The curvature of the energy in N for hard-core bosons on a graph of six sites and eight bonds

The bonds ⟨ij⟩ are 1–2, 2–3, 2–4, 2–5, 3–4, 3–5, 4–5, 5–6. N bosons, at most one to a site, have H = Σ [V nᵢnⱼ − t(bᵢ†bⱼ + bⱼ†bᵢ)]. With E(N) the lowest eigenvalue, is G = E(N + 1) + E(N − 1) − 2E(N) positive?
  (a) N = 2; t = 3; V = −1
  (b) N = 2; t = 1; V = −4

Bounds are rounded outwards (lower ones down, upper ones up). Percentages come from the rounded numbers as printed.

(a) Take N = 1. No off-diagonal element is positive, so by Perron–Frobenius some ground state is nonnegative and has every symmetry. Up to the site permutations (3 4) and (1 6)(2 5), the amplitudes (with their weights) are ψ₁ on 100000 (2), ψ₂ on 010000 (2), ψ₃ on 001000 (2). The weight w counts the configurations that share an amplitude. H is symmetric for the squared norm Σ wψ², and ⟨H⟩ = Σ wψ(Hψ)/Σ wψ². On the amplitudes, H acts as
  (Hψ)₁ = −3ψ₂
  (Hψ)₂ = −3ψ₁ − 3ψ₂ − 6ψ₃
  (Hψ)₃ = −6ψ₂ − 3ψ₃
For any positive ψ, the lowest level is a weighted average of the entry-by-entry ratios Hψ/ψ, as the overlap of ψ with that nonnegative ground state shows. So the least ratio is a lower bound (Barta), while ⟨H⟩ is an upper bound. ψ = (12, 38, 35) gives Hψ = (−114, −360, −333), with ratios of about −9.5, −9.47, −9.51. The least gives E(1) ≥ −333/35 ≥ −9.5143, and ⟨H⟩ = (−2736 − 27360 − 23310)/(288 + 2888 + 2450) ≤ −9.4927.

Take N = 2. The amplitudes (with their weights) are ψ₁ on 110000 (2), ψ₂ on 101000 (4), ψ₃ on 100010 (2), ψ₄ on 100001 (1), ψ₅ on 011000 (4), ψ₆ on 010010 (1), ψ₇ on 001100 (1). Now
  (Hψ)₁ = −ψ₁ − 6ψ₂ − 3ψ₃
  (Hψ)₂ = −3ψ₁ − 3ψ₂ − 3ψ₃ − 3ψ₅
  (Hψ)₃ = −3ψ₁ − 6ψ₂ − 3ψ₄ − 3ψ₆
  (Hψ)₄ = −6ψ₃
  (Hψ)₅ = −3ψ₂ − 7ψ₅ − 3ψ₆ − 3ψ₇
  (Hψ)₆ = −6ψ₃ − 12ψ₅ − ψ₆
  (Hψ)₇ = −12ψ₅ − ψ₇
ψ = (11, 15, 17, 7, 30, 34, 27) gives Hψ = (−152, −219, −246, −102, −438, −496, −387), with ratios of about −13.82, −14.6, −14.47, −14.57, −14.6, −14.59, −14.33. The least gives E(2) ≥ −73/5 = −14.6, and ⟨H⟩ = (−3344 − 13140 − 8364 − 714 − 52560 − 16864 − 10449)/(242 + 900 + 578 + 49 + 3600 + 1156 + 729) ≤ −14.5347.

Take N = 3. The amplitudes (with their weights) are ψ₁ on 111000 (4), ψ₂ on 110010 (2), ψ₃ on 110001 (2), ψ₄ on 101100 (2), ψ₅ on 101010 (4), ψ₆ on 101001 (2), ψ₇ on 011100 (2), ψ₈ on 011010 (2). Now
  (Hψ)₁ = −5ψ₁ − 3ψ₂ − 3ψ₄ − 3ψ₅
  (Hψ)₂ = −6ψ₁ − 2ψ₂ − 3ψ₃ − 6ψ₅
  (Hψ)₃ = −3ψ₂ − 4ψ₃ − 6ψ₆
  (Hψ)₄ = −6ψ₁ − ψ₄ − 6ψ₅ − 3ψ₇
  (Hψ)₅ = −3ψ₁ − 3ψ₂ − 3ψ₄ − 4ψ₅ − 3ψ₆ − 3ψ₈
  (Hψ)₆ = −6ψ₃ − 6ψ₅ − 3ψ₆
  (Hψ)₇ = −3ψ₄ − 6ψ₇ − 6ψ₈
  (Hψ)₈ = −6ψ₅ − 6ψ₇ − 6ψ₈
ψ = (23, 27, 18, 28, 33, 23, 29, 36) gives Hψ = (−379, −444, −291, −451, −543, −375, −474, −588), with ratios of about −16.48, −16.44, −16.17, −16.11, −16.45, −16.30, −16.34, −16.33. The least gives E(3) ≥ −379/23 ≥ −16.4783, and ⟨H⟩ = (−34868 − 23976 − 10476 − 25256 − 71676 − 17250 − 27492 − 42336)/(2116 + 1458 + 648 + 1568 + 4356 + 1058 + 1682 + 2592) ≤ −16.3671.

Hence G ≥ −16.4783 − 9.5143 − 2·(−14.5347) = 3.0768 and G ≤ −16.3671 − 9.4927 − 2·(−14.6) = 3.3402, a range of 8.2% of the uncertified numerical value 3.213. So G > 0, and at any chemical potential μ strictly between −5.0204 and −1.9436, E − μN is lower at N = 2 than at 1 or 3.

(b) Take N = 1. Up to the site permutations (3 4) and (1 6)(2 5), the amplitudes (with their weights) are ψ₁ on 100000 (2), ψ₂ on 010000 (2), ψ₃ on 001000 (2). Now
  (Hψ)₁ = −ψ₂
  (Hψ)₂ = −ψ₁ − ψ₂ − 2ψ₃
  (Hψ)₃ = −2ψ₂ − ψ₃
ψ = (12, 38, 35) gives Hψ = (−38, −120, −111), with ratios of about −3.17, −3.16, −3.17. The least gives E(1) ≥ −111/35 ≥ −3.1715, and ⟨H⟩ = (−912 − 9120 − 7770)/(288 + 2888 + 2450) = −8901/2813 ≤ −3.1642.

Take N = 2. The amplitudes (with their weights) are ψ₁ on 110000 (2), ψ₂ on 101000 (4), ψ₃ on 100010 (2), ψ₄ on 100001 (1), ψ₅ on 011000 (4), ψ₆ on 010010 (1), ψ₇ on 001100 (1). Now
  (Hψ)₁ = −4ψ₁ − 2ψ₂ − ψ₃
  (Hψ)₂ = −ψ₁ − ψ₂ − ψ₃ − ψ₅
  (Hψ)₃ = −ψ₁ − 2ψ₂ − ψ₄ − ψ₆
  (Hψ)₄ = −2ψ₃
  (Hψ)₅ = −ψ₂ − 6ψ₅ − ψ₆ − ψ₇
  (Hψ)₆ = −2ψ₃ − 4ψ₅ − 4ψ₆
  (Hψ)₇ = −4ψ₅ − 4ψ₇
ψ = (3, 4, 4, 1, 19, 20, 18) gives Hψ = (−24, −30, −32, −8, −156, −164, −148), with ratios of about −8, −7.5, −8, −8, −8.21, −8.2, −8.22. The least gives E(2) ≥ −74/9 ≥ −8.2223, and ⟨H⟩ = (−144 − 480 − 256 − 8 − 11856 − 3280 − 2664)/(18 + 64 + 32 + 1 + 1444 + 400 + 324) ≤ −8.1857.

Take N = 3. The amplitudes (with their weights) are ψ₁ on 111000 (4), ψ₂ on 110010 (2), ψ₃ on 110001 (2), ψ₄ on 101100 (2), ψ₅ on 101010 (4), ψ₆ on 101001 (2), ψ₇ on 011100 (2), ψ₈ on 011010 (2). Now
  (Hψ)₁ = −9ψ₁ − ψ₂ − ψ₄ − ψ₅
  (Hψ)₂ = −2ψ₁ − 8ψ₂ − ψ₃ − 2ψ₅
  (Hψ)₃ = −ψ₂ − 5ψ₃ − 2ψ₆
  (Hψ)₄ = −2ψ₁ − 4ψ₄ − 2ψ₅ − ψ₇
  (Hψ)₅ = −ψ₁ − ψ₂ − ψ₄ − 5ψ₅ − ψ₆ − ψ₈
  (Hψ)₆ = −2ψ₃ − 2ψ₅ − ψ₆
  (Hψ)₇ = −ψ₄ − 13ψ₇ − 2ψ₈
  (Hψ)₈ = −2ψ₅ − 2ψ₇ − 13ψ₈
ψ = (2, 2, 1, 4, 4, 1, 30, 31) gives Hψ = (−28, −29, −9, −58, −60, −11, −456, −471), with ratios of about −14, −14.5, −9, −14.5, −15, −11, −15.2, −15.19. The least gives E(3) ≥ −76/5 = −15.2, and ⟨H⟩ = (−224 − 116 − 18 − 464 − 960 − 22 − 27360 − 29202)/(16 + 8 + 2 + 32 + 64 + 2 + 1800 + 1922) ≤ −15.1757.

Hence G ≥ −15.2 − 3.1715 − 2·(−8.1857) = −2.0001 and G ≤ −15.1757 − 3.1642 − 2·(−8.2223) = −1.8953, a range of 5.3% of the numerical value −1.969. So G < 0, and N = 2 minimizes E − μN at no chemical potential μ.